Eight spin-polarized electrons on Haldane's sphere at 2l = 11 with V₁ and V₃ repulsion

N = 8 spin-polarized electrons share the 12 orbitals of one Landau level on a sphere, a finite shell with l = 11/2. That is one flux quantum above the value 2l = (5/4) N of the conjugate Laughlin ν = 4/5 state. With n_m the number of pairs of angular momentum 2l − m (m odd), and Haldane's pseudopotentials V_m as coefficients,
H = n₁ + 0.25 n₃.
Bound the ground-state energy E.

After allowing for any numerical error, bounds are rounded outwards (lower ones down, upper ones up), and the certificate's constant down. Gaps come from the printed numbers.

The 6 numbers n_m ≥ 0 sum to 28. Spread evenly over the pair states they give 10.712, the mean energy of all 495 states. The occupations 110001111110 of the L_z orbitals give E ≤ 9.575. An unrestricted determinant (70 ms) gives E ≤ 9.308. The best vector in 33 occupation states (10 ms) gives E ≤ 8.995. Gaps to the best upper bound are given as shares of the 1.717 gained below that mean.

Minimizing ⟨H⟩ over mean n_m, under conditions that every state obeys, bounds E from below. The rank-k density multipole has the square G_k = 8 + 2 Σ R_k(m) n_m ≥ 0, where the 6j symbol in R_k(m) = 12(−1)^m{11/2 11/2 11−m; 11/2 11/2 k} makes it a polynomial in x = (11 − m)(12 − m)/71.5 − 1: R₁ = x, R₂ = (429 x² + 6 x − 143)/280. The four holes form h_m = n_m − (1/3) w_m ≥ 0 pairs in a channel of w_m states, so n₁ ≥ 7, n₃ ≥ 17/3, n₅ ≥ 13/3 and so on.
With G₁ alone, the minimum 4.500 has n₃ = 18 and n₅ = 10, where R₁ ≈ 0.007, −0.413 and G₁ = 0. Dually, with rounded multipliers, every V_m ≥ 0.2458 + 0.5958 R₁, and Σ R_k n_m ≥ −4, so E ≥ 28·0.2458 − 4·0.5958 ≥ 4.499.
With G₁ and G₂ alone, the minimum 7.931 has n₁ = 182/57, n₃ ≈ 18.96 and n₁₁ = 158/27, where R₂ ≈ −0.055, −0.510, 1.000 and G₁ = G₂ = 0. Dually, again with rounded multipliers, every V_m ≥ 0.4949 + 0.9883 R₁ + 0.4934 R₂, so E ≥ 28·0.4949 − 4·1.4817 ≥ 7.930.
With G₁, …, G₃ alone, the minimum 8.196 has n₁ ≈ 5.17, n₃ ≈ 12.13, n₅ ≈ 6.54 and n₁₁ = 25/6, where R₃ ≈ −0.429, −0.049, 0.455, −1.000 and G₁ = G₂ = G₃ = 0.
With G₁, …, G₅ alone, the minimum 8.235 has n₁ ≈ 5.06, n₃ ≈ 12.71, n₅ ≈ 5.52, n₉ ≈ 2.13 and n₁₁ ≈ 2.59, where R₅ ≈ −0.333, 0.168, −0.340, 0.007, −1.000 and G₁ = G₂ = G₃ = G₅ = 0.
Each row gives the bound, and the multipole that its minimum violates most, both from unrounded n_m.
conditions | E ≥ | gap | worst multipole | time
G_k, k ≤ 1 | 4.500 | 262% | G₂ = −16 | <1 ms
G_k, k ≤ 2 | 7.931 | 62% | G₇ = −19 | <1 ms
G_k, k ≤ 3 | 8.196 | 47% | G₉ = −7.5 | <1 ms
G_k, k ≤ 4 | 8.196 | 47% | G₉ = −7.5 | <1 ms
G_k, k ≤ 5 | 8.235 | 44% | G₇ = −3.2 | <1 ms
G_k, k ≤ 6 | 8.235 | 44% | G₇ = −3.2 | <1 ms
G_k, k ≤ 8 | 8.302 | 40% | G₉ = −0.85 | <1 ms
G_k, k ≤ 10 | 8.330 | 39% | all ≥ 0 | <1 ms
all G_k, holes | 8.700 | 17% | all ≥ 0 | 2 ms

A rounded certificate for the full linear program subtracts
0.298 G₁ + 0.433 h₁ + 0.183 h₇ + 0.3 h₉ + 0.35 h₁₁
from H, leaving the constant 1.81266 and pair energies ≥ 0.24583. So E ≥ 28·0.24583 + 1.81266 ≥ 8.695. The best trial state's excess of 0.300 over that sits, by unrounded values, in h₇ (52%), h₉ (20%), G₁ (17%), h₁ (6%) and h₁₁ (4%), with the other 1% in smaller terms. The unrounded certificate, which isn't printed, proves the stronger 8.700.

For cubic O, O†O + OO† has no three-body part, so it constrains the n_m too. Its positivity for O = a†a†a† (T1: 12 blocks up to 2×2, 30 ms) leaves the bound as it is. Adding O = a†a†a (T2: 16 blocks up to 6×6, 60 ms) gives 8.877 (gap 6.9%). In all, 8.877 ≤ E ≤ 8.995, with the lower bound from the run with T2, whose own certificate isn't printed.

The mean n_m at each optimum, and the structure factor from all the unrounded n_m (uncertified):
m | x | spread evenly | linear program | + T1, T2 | best trial
1 | 0.54 | 8.91 | 7.00 | 7.00 | 7.04
3 | 0.01 | 7.21 | 6.80 | 7.51 | 7.81
5 | −0.41 | 5.52 | 9.20 | 7.60 | 7.07
7 | −0.72 | 3.82 | 3.00 | 3.78 | 3.85
9 | −0.92 | 2.12 | 1.67 | 1.78 | 1.86
11 | −1.00 | 0.42 | 0.33 | 0.33 | 0.36
G_k/8 for k = 1, …, 11, linear program: 0, 0.04, 1.04, 0.51, 0.13, 0.72, 0.69, 0.10, 0.005, 0.29, 0.47.
+ T1, T2: 0.00, 0.13, 0.87, 0.53, 0.38, 0.55, 0.48, 0.23, 0.15, 0.26, 0.43.
Best trial: 0.02, 0.15, 0.78, 0.58, 0.43, 0.50, 0.41, 0.25, 0.19, 0.28, 0.41.

With the same H and other fluxes:
2l | E ≥ | E ≤
9 | 12.149 | 12.151
10 | 10.340 | 10.341
11 | 8.877 | 8.995
12 | 7.619 | 7.675
The cusp E(10) + E(12) − 2E(11) lies between −0.031 and 0.262, which leaves its sign open.